Choosing moments to bound the energy of the anion of maleic anhydride in the Hubbard model

The neutral parent is C₄H₂O₃, with the SMILES O=C1C=CC(=O)O1. Its seven heavy atoms, numbered in that order, have one π orbital each, and the seven bonds are 1–2–3–4–5–6, 2–7 and 5–7. The Hamiltonian is H = −t Σ hᵢⱼ + Σ εᵢnᵢ + U Σ nᵢ↑nᵢ↓, where hᵢⱼ = Σσ (c†ᵢσ cⱼσ + h.c.) hops along a bond. Here t = 1 and U = 3, so energies are in units of t. The site energy εᵢ is −1 on oxygens 1 and 6, −3.5 on oxygen 7, and 0 elsewhere.

E₀ is the lowest energy of this finite lattice model with nine π electrons. Which of nine families of constraints raise a lower bound on it most?

Bounds are rounded outwards (lower ones down, upper ones up), and in the table of candidates, shares between 1.5% and 2% are rounded down. Unless stated otherwise, gaps and percentages come from the printed numbers.

The Hückel levels are −4.0825, −1.7321, −1.7081, −1, 0, 1.2906 and 1.7321, so nine free electrons leave an open shell, with one in the orbital at 0, at a total of −17.05. With the interaction, the best determinant found gives E₀ ≤ −7.9281, and a Lanczos vector of spin 1/2 over 735 determinants gives E₀ ≤ −8.5206. Their difference, 0.5925, serves as the correlation energy.

A ground state chosen with total Sᶻ = ½ makes the matrix ⟨A†B⟩ positive semidefinite for A, B in any list of operators, and has ⟨A†(Σnᵢ − 9)⟩ = ⟨A†(Sᶻ − ½)⟩ = 0, so the least ⟨H⟩ under these conditions is a lower bound. The first list has 1, cᵢσ, nᵢ, nᵢ↑nᵢ↓, cᵢ↑cᵢ↓, the spins Sᵢ and their adjoints. Averaging over the symmetry (1↔6, 2↔5, 3↔4) leaves 159 unknown moments, and the bound is −10.9411. No state has the optimal moments found. They make atom 3 empty, single and double with probabilities p₀ = 0.000, p₁ = 1.000 and p₂ = 0.000, for which Cauchy–Schwarz limits √(⟨h₂₃⟩² + ⟨h₃₄⟩²) to √(8p₁)(√p₀ + √p₂) = 0.00, yet they have √(1.200² + 1.346²) = 1.80.

At atom 2 the equations of motion are
  [c₂↑, H] = −c₁↑ − c₃↑ − c₇↑ + 3n₂↓c₂↑,
  [n₂↓c₂↑, H] = 3n₂↓c₂↑ − (n₂↓c₁↑ − S⁻₂c₁↓ + c†₁↓c₂↑c₂↓) − (n₂↓c₃↑ − S⁻₂c₃↓ + c†₃↓c₂↑c₂↓) − (n₂↓c₇↑ − S⁻₂c₇↓ + c†₇↓c₂↑c₂↓).
They suggest some of these nine candidates, each taken together with adjoints, spin-rotated images and i ↔ j:
- Hubbard operators: nᵢ↓cᵢ↑ on the 7 atoms
- hops: Σσ c†ᵢσ cⱼσ on the 7 bonds
- triplet pairs: cᵢ↑cⱼ↑ on the 7 bonds
- spin-dressed electrons: Sᶻᵢcⱼ↑ + S⁻ᵢcⱼ↓ on the 7 bonds
- charge-dressed electrons: nᵢcⱼ↑ on the 7 bonds
- spin-3/2 operators: S⁺ᵢcⱼ↓ on the 7 bonds
- spin-dressed Hubbard operators: Sᶻᵢ(nⱼ↓ − ½)cⱼ↑ + S⁻ᵢ(nⱼ↑ − ½)cⱼ↓ on the 7 bonds
- distant spin dressings: Sᶻᵢcₖ↑ + S⁻ᵢcₖ↓ on the 9 pairs i, k two bonds apart
- two-site density matrices: ρ ⪰ 0 on the 7 bonds

Each round tries every candidate left. The table gives the share of the remaining gap that it closes, and the best is kept. A row ends when its family is kept. We stop after six rounds. Figures for sets whose bounds aren't printed use unrounded values.

candidate | round 1 | round 2 | round 3 | round 4 | round 5 | round 6
Hubbard operators | 86%
hops | 39% | 0% | 3% | 0% | 1.5% | 1%
triplet pairs | 1% | 0% | 0% | 0% | 0% | 0%
spin-dressed electrons | 0.4% | 61%
charge-dressed electrons | 47% | 38% | 36% | 22% | 28% | 22%
spin-3/2 operators | 1% | 11% | 37% | 34% | 28%
spin-dressed Hubbard operators | 0.4% | 32% | 38%
distant spin dressings | <0.1% | 16% | 35% | 48%
two-site density matrices | 49% | 37% | 14% | 13% | 11% | 5%

round | added | moments | largest block | seconds for the kept set | E₀ ≥ | gap/correlation energy
1 | Hubbard operators | 225 | 11 | 0.2 | −8.8538 | 56%
2 | spin-dressed electrons | 460 | 15 | 0.5 | −8.6516 | 22%
3 | spin-dressed Hubbard operators | 777 | 22 | 1.2 | −8.6013 | 14%
4 | distant spin dressings | 1429 | 31 | 7.4 | −8.5623 | 7.0%
5 | spin-3/2 operators | 1956 | 38 | 17 | −8.5507 | 5.1%
6 | charge-dressed electrons | 2616 | 45 | 41 | −8.5440 | 3.9%

The spin-dressed electrons work together with the Hubbard operators: they raise the bound by 0.010 in round 1, but by 0.2022 in round 2. Once the Hubbard operators are in, the gain from two-site density matrices falls from 1.183 to 0.124. Leaving one family out of the final set multiplies its gap by 18 (Hubbard operators), 2.7 (spin-dressed electrons), 1.72 (spin-dressed Hubbard operators), 1.94 (distant spin dressings), 1.29 (spin-3/2 operators) and 1.29 (charge-dressed electrons).

Here are some uncertified moments of the optima found, beside the symmetry-averaged trial state's. Spin correlations are left out where the energy needn't fix them yet.

moment | round 1 | round 2 | round 6 | trial state
⟨n₁⟩ | 1.408 | 1.410 | 1.413 | 1.417
⟨n₂⟩ | 1.073 | 1.048 | 1.039 | 1.036
⟨n₃⟩ | 1.088 | 1.117 | 1.124 | 1.124
⟨n₇⟩ | 1.860 | 1.850 | 1.846 | 1.846
⟨n₁↑n₁↓⟩ | 0.418 | 0.428 | 0.433 | 0.438
⟨n₂↑n₂↓⟩ | 0.188 | 0.191 | 0.193 | 0.193
⟨n₃↑n₃↓⟩ | 0.169 | 0.208 | 0.224 | 0.228
⟨n₇↑n₇↓⟩ | 0.862 | 0.852 | 0.849 | 0.849
⟨h₁₂⟩ | 1.221 | 1.185 | 1.190 | 1.199
⟨h₂₃⟩ | 1.029 | 1.096 | 1.083 | 1.079
⟨h₂₇⟩ | 0.549 | 0.579 | 0.589 | 0.590
⟨h₃₄⟩ | 1.169 | 1.153 | 1.179 | 1.183
⟨S₁·S₂⟩ | – | −0.213 | −0.220 | −0.222
⟨S₂·S₃⟩ | – | −0.224 | −0.202 | −0.196
⟨S₂·S₇⟩ | – | −0.032 | −0.036 | −0.037
⟨S₃·S₄⟩ | – | −0.255 | −0.248 | −0.244

The mean occupations per one-electron orbital, each rounded on its own, are:

level | round 1 | round 2 | round 6 | trial state
−4.0825 | 1.992 | 1.987 | 1.986 | 1.985
−1.7321 | 1.917 | 1.863 | 1.859 | 1.861
−1.7081 | 1.956 | 1.946 | 1.934 | 1.930
−1.0000 | 1.795 | 1.873 | 1.906 | 1.918
0.0000 | 1.000 | 1.081 | 1.085 | 1.085
1.2906 | 0.209 | 0.148 | 0.127 | 0.119
1.7321 | 0.131 | 0.103 | 0.103 | 0.101

With the multipliers checked in interval arithmetic, the families kept give −8.5440 ≤ E₀ ≤ −8.5206.